Binary alloy on the three-layer bcc(100) film, with V₁, V₂′ and ε_A

The infinite three-layer bcc(100) film consists of the integer points (x, y, z) with x ≡ y ≡ z mod 2 and z = 0, 2 (type A) or 1 (type B), with metric R² = x² + y² + z². Each site has an occupation n = 0 or 1, and H = Σ V nᵢnⱼ, counting each pair once, with couplings labelled by symmetry class. A solute atom also costs ε_A on type A. A solute atom has n = 1, and a host atom n = 0.

class | R² | example | pairs per site
1 | 3 | (0,0,0) to (1,1,1), A–B | 8/3
2′ | 4 | (−1,1,1) to (1,1,1), B–B | 2/3

Bound the least energy per site E₀ at each concentration θ from 0 to 1, for (V₁, V₂′, ε_A) = (4, 3, 2) and (5, 1, 4).

With spatial averages θ = ⟨n⟩ and P = ⟨nᵢnⱼ⟩, the energy per site is E = (8/3)V₁P₁ + (2/3)V₂′P₂′ + (2/3)ε_A θ_A. An inequality that holds in every state of a small cluster can be averaged over all the cluster's symmetry images. That makes it a linear constraint on these moments in any configuration, periodic or not. Below, a, b, c, … are the values on a cluster's sites, in order, and brackets give the classes of their pairs. Coexisting domains of two structures attain the chord between their points (θ, E). Kanamori's method proves a chord to be E₀ by writing E minus the chord as a sum of nonnegative terms. Overall θ = (2θ_A + θ_B)/3.

For (4, 3, 2), E = (4/3)θ_A + (32/3)P₁ + 2P₂′. A search of periodic cells suggests these structures, with moments (θ_A, θ_B, P₁, P₂′):
I: the pure host; (0, 0, 0, 0); θ = 0, E = 0
II: solute atoms only where x + y + z ≡ 1 mod 4 (6-site cell); (0, 1/2, 0, 0); θ = 1/6, E = 0
III: solute atoms on type A and host atoms on type B; (1, 0, 0, 0); θ = 2/3, E = 4/3
IV: host atoms only where x + y + z ≡ 1 mod 4 (6-site cell); (1, 1/2, 1/2, 0); θ = 5/6, E = 20/3
V: the pure solute; (1, 1, 1, 1); θ = 1, E = 14

Chord I–II is exact, as E = (4/3)θ_A + (32/3)P₁ + 2P₂′ ≥ 0.
On the triangle a (0,0,0), b (−1,1,1), c (1,1,1) [types ABB; ab, ac in class 1; bc in 2′], the integer N = a+b+c has ⟨N⟩ = θ_A + 2θ_B and ⟨N²⟩ = θ_A + 2θ_B + 4P₁ + 2P₂′, so (N−1)(N−2) ≥ 0 gives L₁ = 1 − θ_A − 2θ_B + 2P₁ + P₂′ ≥ 0.
Chord II–III is exact, as E − ((8/3)θ − 4/9) = (4/9)L₁ + (88/9)P₁ + (14/9)P₂′ ≥ 0.
On (0,0,0), (1,1,1) [types AB; in class 1], L₂ = ⟨(1−a)(1−b)⟩ = 1 − θ_A − θ_B + P₁ ≥ 0.
Chord III–IV is exact, as E − (32θ − 20) = 2L₁ + (20/3)L₂ + (34/3)(1 − θ_A) ≥ 0.
On (−1,1,1), (1,1,1) [types BB; in class 2′], L₃ = ⟨(1−a)(1−b)⟩ = 1 − 2θ_B + P₂′ ≥ 0.
Chord IV–V is exact, as E − (44θ − 30) = (32/3)L₂ + 2L₃ + (52/3)(1 − θ_A) ≥ 0.

The formation energies E − 14θ are −7/3 (II), −8 (III) and −5 (IV). A linear program at fixed θ also bounds E₀, starting from the range that the one-site moments leave each term alone (Fréchet's inequalities). At the θ of II, III and IV these already give E₀ ≥ 0, 4/3 and 20/3, which they attain. The L add nothing there.

For (5, 1, 4), E = (8/3)θ_A + (40/3)P₁ + (2/3)P₂′. The candidates are:
I: θ = 0, E = 0
II: θ = 1/6, E = 0
VI: host atoms on type A and solute atoms on type B; (0, 1, 0, 1); θ = 1/3, E = 2/3
III: θ = 2/3, E = 8/3
IV: θ = 5/6, E = 28/3
V: θ = 1, E = 50/3

Chord I–II is exact, as E = (8/3)θ_A + (40/3)P₁ + (2/3)P₂′ ≥ 0.
Chord II–VI is exact, as E − (4θ − 2/3) = (2/3)L₃ + (40/3)P₁ ≥ 0.
Chord VI–III is exact, as E − (6θ − 4/3) = (2/3)L₁ + (2/3)L₂ + (34/3)P₁ ≥ 0.
Chord III–IV is exact, as E − (40θ − 24) = (2/3)L₁ + 12L₂ + (34/3)(1 − θ_A) ≥ 0.
Chord IV–V is exact, as E − (44θ − 82/3) = (40/3)L₂ + (2/3)L₃ + (40/3)(1 − θ_A) ≥ 0.
The formation energies E − (50/3)θ are −25/9 (II), −44/9 (VI), −76/9 (III) and −41/9 (IV).

The searches whose results were kept took 0.6 s.